Moment hierarchy for the transverse-field Ising ferromagnet on the NbO net, h = 3

Spins 1/2 with Pauli matrices X, Y, Z sit on the infinite NbO net (a cubic net of square-planar sites). Its 3D cell has three sites (A1 to A3), and A2(−1,−1,0) is A2 shifted by (−1,−1,0) cells. Each cell's six bonds are equivalent, with J = −1: A1–A2, A1–A2(−1,−1,0), A1–A3(−1,0,0), A1–A3(0,0,1), A2–A3, A2–A3(0,1,1).
H = Σ J ZᵢZⱼ − h Σ Xᵢ counts each bond once, with h = 3. Bound the ground-state energy per site, e.

Bounds and proved ranges are rounded outwards (lower ends down, upper ends up), and a tiny safety margin can shift even round values. Gaps and percentages come from the printed numbers.

Let z be the mean of ⟨ZZ⟩ over the bonds and x that of ⟨X⟩ over the sites. Then e = −2z − 3x. Squares give a first bound. Products are symmetrized, so that anticommuting strings cancel, and a string outside H is bounded by ±1.
Call A1 site 0 and A2, A3(−1,0,0), A3(0,0,1), A2(−1,−1,0) sites 1 to 4, with T₁ = Z₀Z₁+Z₀Z₂+Z₀Z₃+Z₀Z₄ and T₂ = X₀. For V = −1.2 + 0.17 T₁ + T₂,
  0 ≤ V² = 1.44 − 0.408 T₁ − 2.4 T₂ + 0.0289 T₁² + 0.34 T₁T₂ + T₂².
On average T₁ = 4z, T₂ = x, T₁² ≤ 16, T₁T₂ = 0 and T₂² = 1, so −1.632 z − 2.4 x ≥ −2.9024.
Multiplying by 1.225 gives e ≥ −3.55544 + R, with the remainder R = −0.0008 z − 0.06 x. Since z ≤ 1 and x ≤ 1, R ≥ −0.0608. So e ≥ −3.6163.

Any state bounds e from above. These repeat a unit along the given cell vectors, perhaps with commuting or disjoint gates on top, so that interval arithmetic can evaluate them on the infinite lattice.
optimized unit | repeated by | e ≤
three unentangled spins | (1,0,0) (0,1,0) (0,0,1) | −3.125 + 10⁻⁶
three spins with 6 commuting gates exp(−iθSᶻSᶻ), one a bond, in local axes | (1,0,0) (0,1,0) (0,0,1) | −3.1802
one 15-site cluster | (2,2,1) (1,0,1) (0,1,2) | −3.1564
one 15-site cluster joined by one 4-site, three 3-site and one 2-site gate | (2,2,1) (1,0,1) (0,1,2) | −3.1793

The matrix ⟨P†Q⟩ over any list of operators is positive semidefinite in every state. A ground state averaged over symmetries keeps its energy, so entries can be equated under translations and 48 point operations, and many vanish or coincide by spin symmetries and time reversal. Optimizing over the remaining entries, or moments, is a semidefinite program, whose dual certificate is verified in interval arithmetic. The list is centred on A1, with 1 included, and reach is the sum of an operator's sites' distances from the centre, in bonds. For example, with A1, A2, A3(−1,0,0), A3(0,0,1) as sites 0 to 3, the matrix's real part includes
P \ Q | Z₀ | Z₁ | Z₂ | Z₃ | iY₀
Z₀ | 1 | z | z | z | x
Z₁ | z | 1 | ⟨Z₁Z₂⟩ | ⟨Z₁Z₂⟩ | 0
Z₂ | z | ⟨Z₁Z₂⟩ | 1 | ⟨Z₂Z₃⟩ | 0
Z₃ | z | ⟨Z₁Z₂⟩ | ⟨Z₂Z₃⟩ | 1 | 0
iY₀ | x | 0 | 0 | 0 | 1

rung | operators added (how many) | moments | e ≥ | relative gap to −3.1802 | uncertified z, x | seconds
1 | X, Y, Z to reach 1 (15); H's own bond strings to reach 1 (4) | 12 | −3.3287 | 4.7% | 0.44, 0.82 | <0.1
2 | X, Y, Z to reach 3 (135); H's own bond strings to reach 3 (16) | 121 | −3.2237 | 1.4% | 0.39, 0.81 | 0.2
3 | other Pauli strings on bonds to reach 1 (32) | 209 | −3.2064 | 0.82% | 0.35, 0.83 | 0.3
4 | products of spins two steps apart to reach 2 (162) | 628 | −3.2020 | 0.69% | 0.34, 0.84 | 1
5 | three-spin products to reach 2 (162) | 993 | −3.2006 | 0.64% | 0.34, 0.84 | 3
6 | X, Y, Z to reach 4 (285); H's own bond strings to reach 7 (128); other Pauli strings on bonds to reach 3 (128) | 3245 | −3.1945 | 0.45% | 0.33, 0.84 | 28
Three-spin products live on connected triples.

Starting from rung 5's −3.2006, each group of operators is either dropped or extended by one shell, and the extensions' gains were used to choose rung 6:
operators | e ≥ if dropped | next reach (how many) | moments | e ≥ if extended
X, Y, Z | −3.2155 | 4 (285) | 1937 | −3.1956
H's own bond strings | −3.2007 | 5 (52) | 1285 | −3.2006
other Pauli strings on bonds | −3.2015 | 3 (128) | 1420 | −3.1991
products of spins two steps apart | −3.2021 | not run | – | –
three-spin products | −3.2020 | 3 (486) | 2046 | −3.1984
Dropping X, Y, Z costs most, 0.0149 or 73% of that rung's gap. Of the extensions that were run, that of X, Y, Z gains most, 0.005 or 25% of that rung's gap. Adding other Pauli strings on bonds gained 0.0173 at first, but only 0.0009 of that is lost by dropping them now.

Rung 6 raises the −3.6163 worked out above to −3.1945, with a separate certificate that isn't printed. So −3.1945 ≤ e ≤ −3.1802, which is 0.0552 to 0.0695 below the unentangled state's −3.125. Quantum Monte Carlo on 1536 sites at temperature 1/10 gives an uncertified −3.1886 ± 0.0011. Minimizing and maximizing a mean under rung 5 and e ≤ −3.1802 bounds it too.
symmetry-averaged mean | rung 6, uncertified | best trial state | proved range
z | 0.332 | 0.348 | 0.174 to 0.496
x | 0.844 | 0.828 | 0.729 to 0.944
ZZ on A1–A3 (2 steps) | 0.253 | not run | 0.057 to 0.454
ZZ on A1–A1(1,1,0) (2 steps) | 0.250 | not run | 0.049 to 0.455
ZZ on A1–A1(1,0,0) (3 steps) | 0.240 | not run | 0.032 to 0.451
ZZ on A1–A3(0,1,0) (3 steps) | 0.234 | not run | 0.027 to 0.449
ZZ on A1–A1(0,1,1) (4 steps) | 0.232 | not run | not run

At other values of h, rung 5 and a state with commuting gates, its repeating unit and angles chosen afresh for each row, give these bounds, beside the rung's uncertified means:
h | e ≥ | e ≤ | relative gap | z | x | ZZ on A1–A3
0 | −2.0001 | −1.9999 | 0.010% | 1.00 | 0.00 | 1.00
1 | −2.1259 | −2.1256 | 0.014% | 0.94 | 0.25 | 0.94
2 | −2.5151 | −2.5104 | 0.19% | 0.73 | 0.53 | 0.71
4 | −4.1294 | −4.1204 | 0.22% | 0.14 | 0.96 | 0.04
5 | −5.1017 | −5.0976 | 0.080% | 0.10 | 0.98 | 0.02
7 | −7.0720 | −7.0705 | 0.021% | 0.07 | 0.99 | 0.01